A waveguide of width 4 with one bulge

x | 0 | 2 | 5 | 11 | 13 | 16 | 18 | 21
ceiling | 4 | 2 | 4 | 3 | 3 | 5 | 8 | 4
floor | 0 | 0 | 0 | 0 | 0 | 0 | 0 | 0

Two hard walls run straight between these heights, and level beyond them. Bound the eigenvalues λₙ of −∇² below the continuum.

Bounds are rounded outwards (lower ones down, upper ones up). Gaps and percentages come from the printed numbers.

The continuum's edge is π²/16 = 0.6168503. A cross-section of width w costs at least V = π²/w², so the lowest level of −f″ + Vf is a lower bound. Trial states f(x) times the local transverse ground state instead see W = V + (π²(a² + ab + b²)/3 + (a − b)²/4)/w², where a and b are the floor's and ceiling's slopes. So every level of −f″ + Wf is an upper bound (Born–Huang).

x | w | a, b | Ww²
0 to 2 | 4 to 2 | 0, −1 | 4π²/3 + 1/4 = 13.41
2 to 5 | 2 to 4 | 0, 2/3 | 31π²/27 + 1/9 = 11.44
5 to 11 | 4 to 3 | 0, −1/6 | 109π²/108 + 1/144 = 9.968
11 to 13 | 3 | 0, 0 | π² = 9.870
13 to 16 | 3 to 5 | 0, 2/3 | 31π²/27 + 1/9 = 11.44
16 to 18 | 5 to 8 | 0, 3/2 | 7π²/4 + 9/16 = 17.83
18 to 21 | 8 to 4 | 0, −4/3 | 43π²/27 + 4/9 = 16.16

At the energy edge − κ², the solution that decays on the left starts with f′/f = κ. By Sturm, a level lies lower exactly if f has a node or ends with f′/f < −κ. In unit steps, integrate with each step's least V at κ = 0.54, and with its largest W at κ = 0. The integration carries unrounded values.

to x | w there | least V | f′/f | largest W | f′/f
1 | 3 | 0.617 | 0.540 | 1.490 | 0.685
2 | 2 | 1.097 | 0.809 | 3.352 | 1.605
3 | 8/3 | 1.388 | 1.000 | 2.861 | 1.503
4 | 10/3 | 0.888 | 0.800 | 1.609 | 1.053
5 | 4 | 0.617 | 0.616 | 1.030 | 0.735
6 | 23/6 | 0.617 | 0.565 | 0.678 | 0.462
7 | 11/3 | 0.672 | 0.581 | 0.741 | 0.403
8 | 7/2 | 0.734 | 0.623 | 0.814 | 0.426
9 | 10/3 | 0.806 | 0.675 | 0.897 | 0.491
10 | 19/6 | 0.888 | 0.733 | 0.994 | 0.575
11 | 3 | 0.984 | 0.796 | 1.108 | 0.667
12 | 3 | 1.097 | 0.863 | 1.097 | 0.686
13 | 3 | 1.097 | 0.876 | 1.097 | 0.691
14 | 11/3 | 0.734 | 0.697 | 1.271 | 0.784
15 | 13/3 | 0.526 | 0.535 | 0.851 | 0.580
16 | 5 | 0.395 | 0.396 | 0.609 | 0.362
17 | 13/2 | 0.234 | 0.214 | 0.713 | 0.337
18 | 8 | 0.154 | 0.026 | 0.422 | 0.095
19 | 20/3 | 0.154 | −0.151 | 0.364 | −0.165
20 | 16/3 | 0.222 | −0.305 | 0.568 | −0.258
21 | 4 | 0.347 | −0.407 | 1.010 | 0.118

The first ends above −0.54 with no node, so no level is below 0.3252. The second fails to show binding. These and finer steps give these levels, where with V only the first is a bound:

step | levels with V | with W
1 | 0.3328 | unbound
1/4 | 0.3656 | 0.5546
1/32 | 0.3772 | 0.5346

Cutting off a lead 1.5 widths down with a Robin wall of coefficient κ leaves a tail that costs at least its threshold minus κ². So λₙ is at least the smaller of that and the cut region's n-th level, which finite elements bound by Lehmann–Goerisch. The same functions, with tails that decay at the rate κ, give upper bounds. Binding is the edge minus the upper bound.

n | κ | lower | upper | binding/edge | gap/binding
1 | 0.4075 | 0.450696 | 0.450698 | 26.9% | 0.0012%

Neumann cuts at x = 0 and 21 leave level 2 at or above 0.7997, so exactly one level lies below the edge. Of the binding energy of λ₁, in steps of 1/32, V gives 144%, and W gives 50%.